The best order of 6 unequal inverse-square repellers in a linear harmonic trap

6 classical particles move on the x axis: 5 of kind A (charge q = 2, trap energy x²) and 1 of kind B (charge q = 3, trap energy 0.5x²). A pair at distance r adds qq′/r². Find the order in the ground state, and enclose its energy E₀.

Bounds, including the cost of other orders, are rounded outwards (lower ones down, upper ones up), and the closest rival's energy down and its slack up. Percentages come from the printed bounds.

Clusters first. Write each trap energy as kx²/2. The k total 11, so Lagrange's identity bounds the trap energy below by Σ_pairs kk′r²/22, and each pair can be minimized alone.
pair | number | energy | best r | minimum
AA | 10 | (2/11)r² + 4/r² | 2.166 | 1.7056
AB | 5 | (1/11)r² + 6/r² | 2.85 | 1.4771
So E₀ ≥ 24.44. The sum of a triple's three such pair energies has the minimum (certified as below) AAA 6.267 (×10), AAB 5.320 (×10). Each pair lies in 4 triples, and dividing the total by 4 gives E₀ ≥ 28.96. The 15 clusters of 4, divided by 6, give 32.77. The 6 clusters of 5, divided by 4, give 36.12.

In a fixed order each pair energy is convex in x′ − x, so it lies above its tangent at trial positions, a constant force 2qq′/r³. The particles then decouple. With G the net force on one from the others, minimizing kx²/2 − Gx gives E ≥ E_trial − Σ (kx − G)²/(2k) for that whole order. Take AAAAAB at −2.65, −1.42, −0.33, 0.75, 1.89, 3.54. For each later particle, a row gives the distance, the pair energy and the force on that particle.
A₁ | 1.23, 2.644, 4.299 | 2.32, 0.743, 0.641 | 3.4, 0.346, 0.204 | 4.54, 0.194, 0.085 | 6.19, 0.157, 0.051
A₂ | 1.09, 3.367, 6.177 | 2.17, 0.849, 0.783 | 3.31, 0.365, 0.221 | 4.96, 0.244, 0.098
A₃ | 1.08, 3.429, 6.351 | 2.22, 0.812, 0.731 | 3.87, 0.401, 0.207
A₄ | 1.14, 3.078, 5.4 | 2.79, 0.771, 0.553
A₅ | 1.65, 2.204, 2.671
particle | G | kx | slack
A₁ | −5.28 | −5.3 | 0.00010
A₂ | −2.98 | −2.84 | 0.0049
A₃ | −0.471 | −0.66 | 0.0089
A₄ | 1.385 | 1.5 | 0.0033
A₅ | 3.766 | 3.78 | 4.9×10⁻⁵
B₆ | 3.58 | 3.54 | 0.00080
The rows' pair energies sum to 4.084 + 4.825 + 4.642 + 3.849 + 2.204, and the trap adds 19.548. The minimum for AAAAAB is therefore in [39.133, 39.152].

trial for AAAAAB | lower | upper | gap/E₀
equal spacing 1.2 from −2.7, matched to the equilibrium | 18 | 41 | 59%
equilibrium rounded to 0.1 | 36.2 | 39.3 | 7.9%
equilibrium rounded to 0.01 | 39.133 | 39.152 | 0.049%
equilibrium rounded to 0.001 | 39.150440 | 39.150530 | 0.00023%
Measured from the final upper bound, the cluster bounds leave 38%, 26%, 16% and 7.7%.

The closest rival, AAAABA, taken at −2.74, −1.53, −0.44, 0.61, 1.87, 3.16, has the unbalanced forces −0.068, 0.199, −0.341, 0.238, −0.06, 0.04, so it can't go below its energy less its slack, 44.392 − 0.057 = 44.335. Certifying all 3 orders (up to reflection) at their equilibria, in interval arithmetic, took under 0.01 s.
rank | order | spacings | E, at least
1 | AAAAAB | 1.23, 1.10, 1.08, 1.14, 1.66 | 39.150526
2 | AAAABA | 1.22, 1.08, 1.06, 1.26, 1.29 | 44.39
3 | AAABAA | 1.20, 1.07, 1.17, 1.18, 1.19 | 46.46
The first equilibrium's energy is at most 39.150527. So 39.150526 ≤ E₀ ≤ 39.150527, and the ground state is AAAAAB. Any inequivalent order costs at least 5.2 more, about 13% of E₀.